Temple's bound for an excited level of HeH₅⁶⁺ as a piece of the square lattice

Nuclei 1–6, of charges 1, 1, 1, 1, 1, 2, are fixed in the xy plane at (0,0), (1,0), (1,1), (1,2), (2,2) and (3,2), in units of 0.8. An electron in ℝ³, at distances r₁, …, r₆ from them, has H = −½Δ − 1/r₁ − … − 1/r₅ − 2/r₆ in atomic units. We enclose the lowest level E that transforms like z under Cs, about the centroid, from a trial function's mean ⟨H⟩ and variance σ².

Bounds are rounded outwards (lower ones down, upper ones up), and gaps come from the printed numbers. Each basis's ⟨H⟩ and Eckart's numerator are rounded up, and ρ and Eckart's denominator down.

The point group is Cs, and no two sites are equivalent. The distances, which the sums use unrounded, are
site | to 1 | to 2 | to 3 | to 4 | to 5 | to 6 | others' charge/distance, summed
1 | 0 | 0.8 | 1.13 | 1.79 | 2.26 | 2.88 | 3.83
2 | 0.8 | 0 | 0.8 | 1.6 | 1.79 | 2.26 | 4.57
3 | 1.13 | 0.8 | 0 | 0.8 | 1.13 | 1.79 | 5.39
4 | 1.79 | 1.6 | 0.8 | 0 | 0.8 | 1.6 | 4.93
5 | 2.26 | 1.79 | 1.13 | 0.8 | 0 | 0.8 | 5.63
6 | 2.88 | 2.26 | 1.79 | 1.6 | 0.8 | 0 | 3.22

All trial functions below have E's symmetry. If ρ is at most the next level of that symmetry, then ⟨(H−E)(H−ρ)⟩ ≥ 0, so E ≥ ⟨H⟩ − σ²/(ρ − ⟨H⟩) once ⟨H⟩ < ρ. Birman–Schwinger with N Sturmian shells on each of the 6 sites and a bounded tail certifies these floors under the first three such levels:
N | lowest | second | third | time
2 | −3.89 | −3.53 | −3.16 | 60 ms
4 | −3.27 | −2.53 | −2.14 | 50 ms
6 | −3.23 | −2.44 | −2.10 | 0.1 s
8 | −3.23 | −2.43 | −2.10 | 0.4 s
11 | −3.225 | −2.424 | −2.090 | 3.2 s
So take ρ = −2.43.

Now give each site Gaussians with exponents 0.03×2.5ʲ, j = 0–16 for p, 0–7 for d and 2–5 for f, and keep their combinations of that symmetry; the interval integrals take 40 s. Temple uses the Ritz vector, and Lehmann's bound is Temple's maximized over the basis, which grows in j or in angular momentum, whichever gives the smaller σ². The split is the percentage of σ² within 0.06 of a site, from 0.06 to 0.6, and beyond 0.6 (uncertified).
basis | size | ⟨H⟩ | σ² ≤ | split | Temple | Lehmann | its gap/(−E)
p, j≤4 | 30 | −3.208 | 0.131 | <1/65/35 | −3.38 | −3.35 | 4.4%
p, j≤6 | 42 | −3.2162 | 0.0360 | 2/36/62 | −3.262 | −3.254 | 1.2%
pd, j≤6 | 126 | −3.22345 | 0.00863 | 9/70/21 | −3.2344 | −3.2333 | 0.31%
pd, j≤8 | 150 | −3.22350 | 0.00253 | 11/26/63 | −3.2267 | −3.2263 | 0.087%
pdf, j≤8 | 222 | −3.223693 | 0.000674 | 48/38/14 | −3.22455 | −3.22447 | 0.024%
pdf, j≤11 | 240 | −3.223694 | 0.000175 | 5/42/53 | −3.22392 | −3.22388 | 0.0058%
pdf, j≤16 | 270 | −3.223694 | 0.000169 | 1/44/55 | −3.22391 | −3.22387 | 0.0055%
In the last row Temple's bound is 0.000169/0.794 ≈ 0.00021 under ⟨H⟩, and beats the Sturmian floor −3.225.

Raising the top exponent from 46 to 715 divides σ² by 3.9 and lifts Temple's bound by 0.00063, while the unrounded ⟨H⟩ moves by 7×10⁻⁷.

Leaving out some of the 270 functions moves the two unrounded bounds as follows:
left out | ⟨H⟩ rises by | Lehmann falls by
j>8 | 7.2×10⁻⁷ | 0.00060
exponents up to 0.075 | 2.5×10⁻⁶ | 1.9×10⁻⁵
d | 0.00030 | 0.0036
f | 0.00019 | 0.0018
those on {1} | 6.1×10⁻⁵ | 0.00080
those on {2} | 8.8×10⁻⁵ | 0.0017
those on {3} | 0.00047 | 0.0085
those on {4} | 0.00017 | 0.0067
those on {5} | 0.00057 | 0.0095
those on {6} | 0.00069 | 0.0036

The second level's floor from N = 2, −3.53, is under E itself and can't serve as ρ. With ρ = −2.53 from N = 4, Temple's last gap would be 0.00024 in place of 0.00021. Lehmann's method with two levels under ρ = −2.09 gives E ≥ −3.22382. Its floor for the second level of this symmetry, with the second Ritz value, puts that level in [−2.42231, −2.42202], which is [0.80138, 0.80180] above E. By Eckart's inequality, at most (⟨H⟩ − E)/(ρ − E) ≤ 0.00013/0.793 ≤ 0.00017 of the last Ritz vector's squared norm lies outside the true state. Altogether −3.22382 ≤ E ≤ −3.223694.